Lowest level of a decomino with free and repulsive walls

· · A B ·
· · C D E
· F G H ·
I J · · ·

In the union of these 10 unit squares, a particle has the energy ∫|∇ψ|² + ∮αψ², so that ∂ψ/∂n + αψ = 0 on the boundary. Here α = 5 along the left of I, the bottom of IJ and the right of B; and α = 0 (free, or Neumann) on every other wall. Bound the lowest eigenvalue λ, in the continuum. Also bound s = ∫ψ² over the walls with α = 5, for the normalized ground state.

Bounds are rounded outwards (lower ones down, upper ones up). Gaps and the bounds on s come from the printed numbers.

A constant ψ gives λ ≤ (5×4)/10 = 2. Along a straight run of squares, the energy per unit probability is at least the lowest level of an interval with the same length and end coefficients.

direction | runs | length | α at the ends | level ≥
along x | AB, IJ | 2 | 0, 5 | 0.510
along x | CDE, FGH | 3 | 0, 0 | 0
along y | ACG, BDH | 3 | 0, 0 | 0
along y | E | 1 | 0, 0 | 0
along y | FJ | 2 | 0, 5 | 0.510
along y | I | 1 | 0, 5 | 1.726

No square's two runs are cheaper than C's, so slicing gives only λ ≥ 0.

From above, try a piecewise bilinear ψ with these corner values:

 ·  · 15 12  1  ·
 ·  · 15 13  7 13
 · 11 14 15 15 12
 1  6 10 16 17  ·
 0  1  1  ·  ·  ·

Summed over A to J, ∫|∇ψ|² = (40 + 532 + 12 + 240 + 168 + 196 + 112 + 16 + 124 + 334)/6 = 887/3 and ∫ψ² = (6826 + 2710 + 7314 + 5736 + 5034 + 3880 + 6856 + 8938 + 202 + 892)/36 = 12097/9. The integral of ψ² is 62/3 where α = 5. So λ ≤ 3591/12097 ≤ 0.2969.

Hersch's method gives each shared edge its own number p, and adds p∫ψ² over that edge to the energy on one side and −p∫ψ² on the other, which changes nothing in total. Each square then separates into intervals with these Robin coefficients at their ends (α at walls), and λ is at least the lowest square's level. The table gives each interval's two coefficients and its ground state, with rounded constants and coordinates measured within the square, and adds up the exact levels, each rounded down.

square | x ends: ground state | y ends: ground state | level ≥
A | (0, 0.32): cos(0.537x) | (−0.08, 0): cosh(0.287(1−y)) | 0.288 − 0.083 = 0.205
B | (−0.32, 5): sin(1.07(1−x) + 0.21) | (−0.73, 0): cosh(0.973(1−y)) | 1.143 − 0.948 = 0.195
C | (0, 0.06): cos(0.243x) | (0.06, 0.08): cos(0.372y − 0.16) | 0.058 + 0.138 = 0.196
D | (−0.06, −0.22): cosh(0.542x − 0.11) | (−0.07, 0.73): cos(0.704y + 0.099) | −0.294 + 0.495 = 0.201
E | (0.22, 0): cos(0.453(1−x)) | (0, 0): 1 | 0.204
F | (0, −0.5): cosh(0.772x) | (1.1, 0): cos(0.890(1−y)) | −0.596 + 0.792 = 0.196
G | (0.5, −0.14): cos(0.508x − 0.78) | (0, −0.06): cosh(0.247y) | 0.258 − 0.062 = 0.196
H | (0.14, 0): cos(0.366(1−x)) | (0, 0.07): cos(0.262y) | 0.133 + 0.068 = 0.201
I | (5, −1.36): sinh(1.22x + 0.25) | (5, 0): cos(1.31(1−y)) | −1.500 + 1.726 = 0.226
J | (1.36, 0): cos(0.957(1−x)) | (5, −1.1): sinh(0.845y + 0.17) | 0.916 − 0.714 = 0.202

Hence λ ≥ 0.195, set by B. Subdividing tightens this. Each row below uses the optimal p on its grid for the lower bound, and Rayleigh–Ritz with piecewise biquadratic functions for the upper one. Graded parts grow as 1:3:5:… from both ends.

parts per side | numbers p | functions | lower | upper | gap/upper | time
1 | 11 | 59 | 0.201 | 0.254 | 21% | 9 ms
2 equal | 62 | 197 | 0.220 | 0.246 | 11% | 20 ms
4 graded | 284 | 713 | 0.2343 | 0.2416 | 3.0% | 40 ms
8 graded | 1208 | 2705 | 0.2388 | 0.2408 | 0.83% | 0.2 s
16 graded | 4976 | 10529 | 0.24014 | 0.24065 | 0.21% | 0.7 s

If α = 5 is changed to β, the old ground state shows that the new level is at most 0.24065 + (β − 5)s.

β | lower | upper | hence
2.5 | 0.20126 | 0.20178 | s ≤ 0.0158
4.5 | 0.23455 | 0.23537 | s ≤ 0.0122
5.5 | 0.24434 | 0.24528 | s ≥ 0.00738
7.5 | 0.2577 | 0.2590 | s ≥ 0.00682

The best biquadratic trial state has s = 0.00985, with 88.0% along the right of B, 10.9% along the bottom of IJ and 1.1% along the left of I.